Sharing out the kinetic energy in H₁₀⁹⁺ as a staggered square dumbbell

Nucleus 1 (charge 1) is at (0,0,0.6); nucleus 2 (charge 1) is at (0,0,−0.6); nuclei 3–6 (charge 1) are at height z = 1.2, 1.05 from the z axis, at azimuths 0°, 90°, 180° and 270°; nuclei 7–10 (charge 1) are at height z = −1.2, 1.05 from the z axis, at azimuths 45°, 135°, 225° and 315°. They are held fixed. An electron in ℝ³, at distances r₁, …, r₁₀ from them, has H = −½Δ − 1/r₁ − … − 1/r₁₀ in atomic units. How well do fragments of fewer than 10 nuclei bound its ground energy E from below?

Bounds are rounded outwards (lower ones down, upper ones up). Gaps, and the percentages of them closed, come from the printed bounds.

The point group D₄d makes the sites within {1,2} and {3–10} equivalent. The distances are
site | to 1,2 | to 3–10
1 | 1.2 | 1.21 (×4), 2.08 (×4)
3 | 1.21, 2.08 | 1.48 (×2), 2.1, 2.53 (×2), 3.09 (×2)

If H is an average of Hamiltonians with charges on fewer sites, E is at least the average of their ground energies, since H's ground state is a trial state for each of these fragments. If each fragment's weight is shared among its images under D₄d, it's enough to match the total charges 2 on {1,2} and 8 on {3–10}. Single atoms do best with charge 10 each and the weights 1/5 and 4/5, which gives E ≥ −50. For more sites, a search with linear programs picks weights, and charges in steps of 0.5. Beyond pairs it skips some sets of sites, favouring the most spread out. Pairs are certified in spheroidal coordinates, larger fragments by Birman–Schwinger.

With nearest-neighbour pairs:
−½Δ − 2/r₁ − 8/r₃ (sites 1.21 apart) ≥ −33.66, weight 1
Its images average to H, so E ≥ −33.66.

With all pairs:
−½Δ − 5/r₁ − 5/r₇ (sites 2.08 apart) ≥ −14.92, weight 2/5
−½Δ − 5/r₃ − 5/r₈ (sites 3.09 apart) ≥ −14.13, weight 3/5
The charges add up: (2/5)(5) = 2 on {1,2}; (2/5)(5) + (3/5)(10) = 8 on {3–10}. So E ≥ −(2/5)(14.92) − (3/5)(14.13) ≥ −14.45.

With triples:
−½Δ − 3.5/r₁ − 3.5/r₇ − 3.5/r₉ (sites 2.08, 2.08, 2.1 apart) ≥ −9.67, weight 4/7
−½Δ − 3/r₃ − 3/r₅ − 3/r₇ (sites 2.1, 2.53, 3.09 apart) ≥ −7.24, weight 1/3
−½Δ − 3.5/r₃ − 3.5/r₅ − 3.5/r₇ ≥ −9.35, weight 2/21
The charges add up: (4/7)(3.5) = 2 on {1,2}; (4/7)(7) + (1/3)(9) + (2/21)(10.5) = 8 on {3–10}. So E ≥ −(4/7)(9.67) − (1/3)(7.24) − (2/21)(9.35) ≥ −8.83.

With quadruples:
−½Δ − 2/r₁ − 2/r₃ − 2.5/r₇ − 2.5/r₉ (sites 1.21, 2.08, 2.08, 2.53, 3.09, 2.1 apart) ≥ −6.43, weight 4/9
−½Δ − 2.5/r₁ − 2.5/r₃ − 3/r₇ − 3/r₉ ≥ −8.49, weight 4/9
−½Δ − 2.5/r₃ − 2.5/r₅ − 2.5/r₇ − 2.5/r₉ (sites 2.1, 2.53, 3.09, 3.09, 2.53, 2.1 apart) ≥ −6.40, weight 1/9
The charges add up: (4/9)(2) + (4/9)(2.5) = 2 on {1,2}; (4/9)(7) + (4/9)(8.5) + (1/9)(10) = 8 on {3–10}. So E ≥ −(4/9)(6.43) − (4/9)(8.49) − (1/9)(6.40) ≥ −7.35.

All 10 nuclei together, with 17 Sturmian shells each, give −6.4193 ≤ E ≤ −6.4170 in 3.3 s. Gaps are measured from −6.4170.
fragments | site sets tried | lower | gap/(−E) | previous gap closed | added time
atoms | 2 | −50 | 679% | – | –
nearest-neighbour pairs | 2 | −33.66 | 425% | 37% | 0.3 s
all pairs | 7 | −14.45 | 125% | 71% | 0.3 s
triples | 7 | −8.83 | 38% | 70% | 17 s
quadruples | 10 | −7.35 | 15% | 61% | 28 s

By weight, the chosen pairs are 2.69 apart, against 2.06 over all 45 pairs. Searching again without one pair and its equivalents takes −14.45 to −14.70 for {1,7} and −14.66 for {3,8}. The pair bound lets each fragment choose its own state, with these uncertified moments:
state | ⟨−½Δ⟩ | ⟨1/r⟩ at 1,2 | ⟨1/r⟩ at 3–10
{1,7}, charges 5, 5 | 12.4 | 2.73 | 2.73
{3,8}, charges 5, 5 | 12.5 | – | 2.66
all 10 | 1.1 | 1.20 | 0.644
On average they pay 12.5 of kinetic energy for 27.0 of attraction, where the real state pays 1.1 for 7.5.

The nuclei repel by at least 24.33, so the −14.45 from all pairs, unlike the atoms' bound, puts this geometry above −0.5, the energy of hydrogen and 9 distant bare nuclei.